Quantum Max Cut on a graph with 10 vertices and 16 edges

On 10 qubits, hᵢⱼ = (1 − SWAPᵢⱼ)/2 projects on a singlet. Bound the top eigenvalue λ of Σ hᵢⱼ over the 16 edges 1–2, 1–6, 2–3, 2–4, 2–9, 3–4, 3–8, 3–9, 4–5, 4–8, 5–6, 6–7, 6–10, 7–8, 8–9, 9–10.

Bounds are rounded outwards (lower ones down, upper ones up). Percentages come from the printed bounds, and the share of λ that the matching achieves is rounded down.

Any state's score bounds λ from below. A maximum cut, {1,3,4,5,7,9,10} | {2,6,8}, misses 3–4, 3–9, 4–5, 9–10, and scores 12/2 as a product state. Singlets on the matching 1–2, 3–9, 4–5, 6–10, 7–8 leave 1/4 on the other edges, and score 5 + 11/4 = 7.75.

From above, a star of d edges has Σh ≤ (d+1)/2, so the positive parts of 2⟨h⟩ − 1 form a fractional matching. Its dual, yᵢ + yⱼ ≥ 1 with y = 1/2 on every vertex, gives λ ≤ (16 + 5)/2 = 10.5.

Squares of Hermitian operators are nonnegative, and expand by h² = h and {hᵢⱼ, hᵢₖ} = (hᵢⱼ + hᵢₖ − hⱼₖ)/2. Images are under the 8 symmetries generated by (4 9)(5 10) and (1 5)(2 4)(7 10)(8 9).
  (4 − 3h₁,₂ − 2h₁,₆)² = 16 − 12h₁,₂ − 9h₁,₆ − 3h₂,₆, weight 3, 4 images
  (10 − 6h₁,₂ − 5h₂,₃ − 3(h₂,₄ + h₂,₉))² = 100 − 51h₁,₂ − 45h₂,₃ − 30(h₂,₄ + h₂,₉) − 15h₁,₃ − 9(h₁,₄ + h₁,₉) − 7.5(h₃,₄ + h₃,₉) − 4.5h₄,₉, weight 4, 4 images
  (5 − 2(h₁,₆ + h₅,₆ + h₆,₇ + h₆,₁₀))² = 25 − 10(h₁,₆ + h₅,₆ + h₆,₇ + h₆,₁₀) − 2(h₁,₅ + h₁,₇ + h₁,₁₀ + h₅,₇ + h₅,₁₀ + h₇,₁₀), weight 21
The weighted sum is ≥ 0, with constant 4×3×16 + 4×4×100 + 21×25 = 2317. Dropping non-edges, each coefficient of −h should reach 240:
  1–2, 4–5, 7–8, 9–10: 3×12 + 4×51 = 240
  1–6, 5–6, 6–7, 6–10: 3×9 + 21×10 = 237, short by 3 each
  2–3, 3–4, 3–8, 3–9: 4×45 + 2×4×7.5 = 240
  2–4, 2–9, 4–8, 8–9: 2×4×30 = 240
Since h ≤ 1, λ ≤ (2317 + 12)/240 < 9.7042.

Diagonalization certifies 8.65283 ≤ λ ≤ 8.65284. Measured from the lower end, the stars are 21% off and these squares 12%. At level k of a hierarchy, a semidefinite program finds the best sum of squares of degree-k polynomials in Paulis or swaps:
  Pauli level 1 (12 moments): λ ≤ 12.2600, 42% off
  swap level 1 (119 moments): λ ≤ 8.9737, 3.7% off
  Pauli level 2 (119 moments, 0.1 s): λ ≤ 8.7567, 1.2% off
  swap level 1 plus products of two edges (376 moments, 0.3 s): λ ≤ 8.65284, <0.001% off

Uncertified ⟨h⟩ at swap level 1 (in brackets, the top eigenstate), for one edge of each symmetry class: 0.77 (0.85) on 1–2, 0.57 (0.51) on 1–6, 0.46 (0.51) on 2–3, 0.44 (0.28) on 2–4.

Total spin 5 scores 0. For each lower total spin S, the top eigenvalue, and its bound from swap level 1 with ⟨hS²⟩ = S(S+1)⟨h⟩ imposed:
  S = 4, irrep [9,1], dimension 10 − 1 = 9: x/2 ≈ 3.118, where x² − 8x + 11 = 0; bound 3.128
  S = 3, irrep [8,2], dimension 45 − 10 = 35: 5.674; bound 5.807
  S = 2, irrep [7,3], dimension 120 − 45 = 75: 7.700; bound 7.826
  S = 1, irrep [6,4], dimension 210 − 120 = 90: 8.496; bound 8.810
  S = 0, irrep [5,5], dimension 252 − 210 = 42: 8.653; bound 8.822
Only S = 0 and 1 have bounds reaching λ.

By the printed squares alone, the matching achieves 7.75/9.7042 ≥ 79.8% of λ.